Casimir bounds for a Heisenberg magnet on an infinite decorated chain of five sites per cell

Site i has spin sᵢ and spin vector Sᵢ (ħ = 1). H is the sum of h over all shifts of the site numbers by multiples of 5. Enclose the ground-state energy per cell, e₀, for
  (a) h = 3S₁·S₃ + 3S₁·S₄ + 5S₂·S₄ + 4S₂·S₅ + 3S₂·S₆ + 4S₅·S₆, with all spins 1/2
  (b) h = 5S₁·S₃ + 2S₁·S₄ + 5S₂·S₄ + 5S₂·S₅ + 2S₂·S₆ + 2S₅·S₆, with all spins 1
  (c) h = 2S₁·S₃ − S₁·S₄ + S₂·S₄ + 2S₂·S₅ + 2S₂·S₆ − S₅·S₆, with spin 1/2 on sites 1 and 2; 5/2 on sites 3, 4 and 5
  (d) h = 3S₁·S₃ + S₁·S₄ + 3S₂·S₄ + 2S₂·S₅ + 2S₂·S₆ + S₅·S₆, with all spins 1/2

Bounds are rounded outwards (lower ones down, upper ones up). Percentages come from the rounded numbers as printed.

(a) Giving each term its own lowest eigenvalue, e₀ ≥ −33/2. Larger blocks can do better, and the addition of angular momenta solves some of them. Translates of a term count as the same term.

If the spins of two groups of sites add up to p ≥ q, the scalar product of their spin vectors is at least −q(p + 1). Allowing stars (a site with some of its neighbours), write h as the sum of the left sides in
  2S₂·S₄ ≥ −2·(1/2)·(3/2) = −3/2
  3S₆·(S₂ + S₅ + S₈ + S₉) ≥ −3·(1/2)·3 = −9/2
  3S₂·(S₄ + S₅) ≥ −3·(1/2)·2 = −3
  S₅·(S₂ + S₆) ≥ −(1/2)·2 = −1
The shared terms add up: 2 + 3 = 5 for S₂·S₄; 3 + 1 = 4 for S₅·S₆, S₂·S₅. So e₀ ≥ −10.

Over all pairs of a group with total spin S, Σ Sᵢ·Sⱼ = [S(S+1) − Σ sᵢ(sᵢ+1)]/2. Allowing fully connected groups, write h as the sum of the left sides in
  2S₂·S₄ ≥ −3/2
  S₆·(S₅ + S₈ + S₉) ≥ −(1/2)·(5/2) = −5/4
  2S₆·(S₂ + S₅ + S₈ + S₉) ≥ −2·(1/2)·3 = −3
  3S₂·(S₄ + S₅) ≥ −3
  S₂·S₅ + S₂·S₆ + S₅·S₆ ≥ (3/4 − 3·(3/4))/2 = −3/4
Here 2 + 3 = 5 for S₂·S₄; 1 + 2 + 1 = 4 for S₅·S₆; 1 + 2 = 3 for S₁·S₃, S₁·S₄; 2 + 1 = 3 for S₂·S₆; 3 + 1 = 4 for S₂·S₅. So e₀ ≥ −19/2 = −9.5.

For an upper bound, take the state, repeated every five sites, with
  S₅ + S₈ (spin 1) and S₆ coupled to spin 1/2 up, with scalar product −1 and ⟨S₅ᶻ⟩ = ⟨S₈ᶻ⟩ = 1/3, ⟨S₆ᶻ⟩ = −1/6
  the singlet S₂·S₄ = −3/4
In a group of sites at its largest spin p, Sᵢ acts as sᵢ/p times the group's spin, and an inner bond gives sᵢsⱼ. The moments follow from a rule: if spins p and q are coupled to total spin S with Sᶻ = S, the first has the mean z component [S(S+1) + p(p+1) − q(q+1)]/(2S + 2). A bond between separate factors of the state gives ⟨Sᵢᶻ⟩⟨Sⱼᶻ⟩. This gives ⟨h⟩ = 3·(−1/2) + 5·(−3/4) + 4·(−1/2) = −29/4 = −7.25.

Hence −9.5 ≤ e₀ ≤ −7.25, a gap of 31% of the trial energy's depth below the spectrum's mean (at 0). A ring of 10 sites gives −7.863 (uncertified).

(b) Term by term, e₀ ≥ −42.

Allowing stars, write h as the sum of the left sides in
  3S₁·S₃ ≥ −3·1·2 = −6
  2S₆·(S₂ + S₅ + S₈ + S₉) ≥ −2·1·5 = −10
  5S₂·(S₄ + S₅) ≥ −5·1·3 = −15
Here 3 + 2 = 5 for S₁·S₃. So e₀ ≥ −31. Allowing fully connected groups gains nothing.

For an upper bound, take the state, repeated every five sites, with
  S₄ + S₅ (spin 2) and S₂ coupled to spin 1 up, with scalar product −3 and ⟨S₂ᶻ⟩ = −1/2, ⟨S₄ᶻ⟩ = ⟨S₅ᶻ⟩ = 3/4
  the singlet S₁·S₃ = −2
This gives ⟨h⟩ = 5·(−2) + 5·(−3/2) + 5·(−3/2) = −25.

Hence −31 ≤ e₀ ≤ −25, a gap of 24% of the trial energy's depth below the spectrum's mean (at 0).

(c) Term by term, e₀ ≥ −51/4.

Allowing stars, write h as the sum of the left sides in
  −S₁·S₄ ≥ −5/4
  −S₅·S₆ ≥ −5/4
  S₁·S₃ ≥ −(1/2)·(7/2) = −7/4
  S₂·S₅ ≥ −7/4
  S₆·(S₂ + S₈) ≥ −(1/2)·4 = −2
  S₂·(S₄ + S₅ + S₆) ≥ −(1/2)·(13/2) = −13/4
Here 1 + 1 = 2 for S₁·S₃, S₂·S₅, S₂·S₆. So e₀ ≥ −45/4 = −11.25. Allowing fully connected groups gains nothing.

For an upper bound, take the state, repeated every five sites, with
  S₄ + S₅ + S₆ (spin 11/2) and S₂ + S₈ (spin 3) coupled to spin 5/2 up, with scalar product −39/2 and ⟨S₂ᶻ⟩ = −5/14, ⟨S₄ᶻ⟩ = ⟨S₅ᶻ⟩ = 325/154, ⟨S₆ᶻ⟩ = 65/154, ⟨S₈ᶻ⟩ = −25/14
This gives ⟨h⟩ = 2·(−65/44) − (65/154)·(325/154) − 65/44 + 2·(−65/44) + 2·(−13/44) − 5/4 ≤ −10.1180.

Hence −11.25 ≤ e₀ ≤ −10.1180, a gap of 11% of the trial energy's depth below the spectrum's mean (at 0).

(d) Term by term, e₀ ≥ −9.

Allowing stars, write h as the sum of the left sides in
  2S₁·S₃ ≥ −2·(1/2)·(3/2) = −3/2
  S₂·S₄ ≥ −(1/2)·(3/2) = −3/4
  S₆·(S₂ + S₅ + S₈ + S₉) ≥ −(1/2)·3 = −3/2
  S₂·(S₄ + S₅) ≥ −1
  S₂·(S₄ + S₅ + S₆) ≥ −(1/2)·(5/2) = −5/4
Here 2 + 1 = 3 for S₁·S₃; 1 + 1 + 1 = 3 for S₂·S₄; 1 + 1 = 2 for S₂·S₆, S₂·S₅. So e₀ ≥ −6. Allowing fully connected groups gains nothing.

For an upper bound, take the state, repeated every five sites, with
  S₄ + S₅ (spin 1) and S₂ coupled to spin 1/2 up, with scalar product −1 and ⟨S₂ᶻ⟩ = −1/6, ⟨S₄ᶻ⟩ = ⟨S₅ᶻ⟩ = 1/3
  the singlet S₁·S₃ = −3/4
This gives ⟨h⟩ = 3·(−3/4) + 3·(−1/2) + 2·(−1/2) = −19/4 = −4.75.

Hence −6 ≤ e₀ ≤ −4.75, a gap of 26% of the trial energy's depth below the spectrum's mean (at 0). A ring of 10 sites gives −4.979.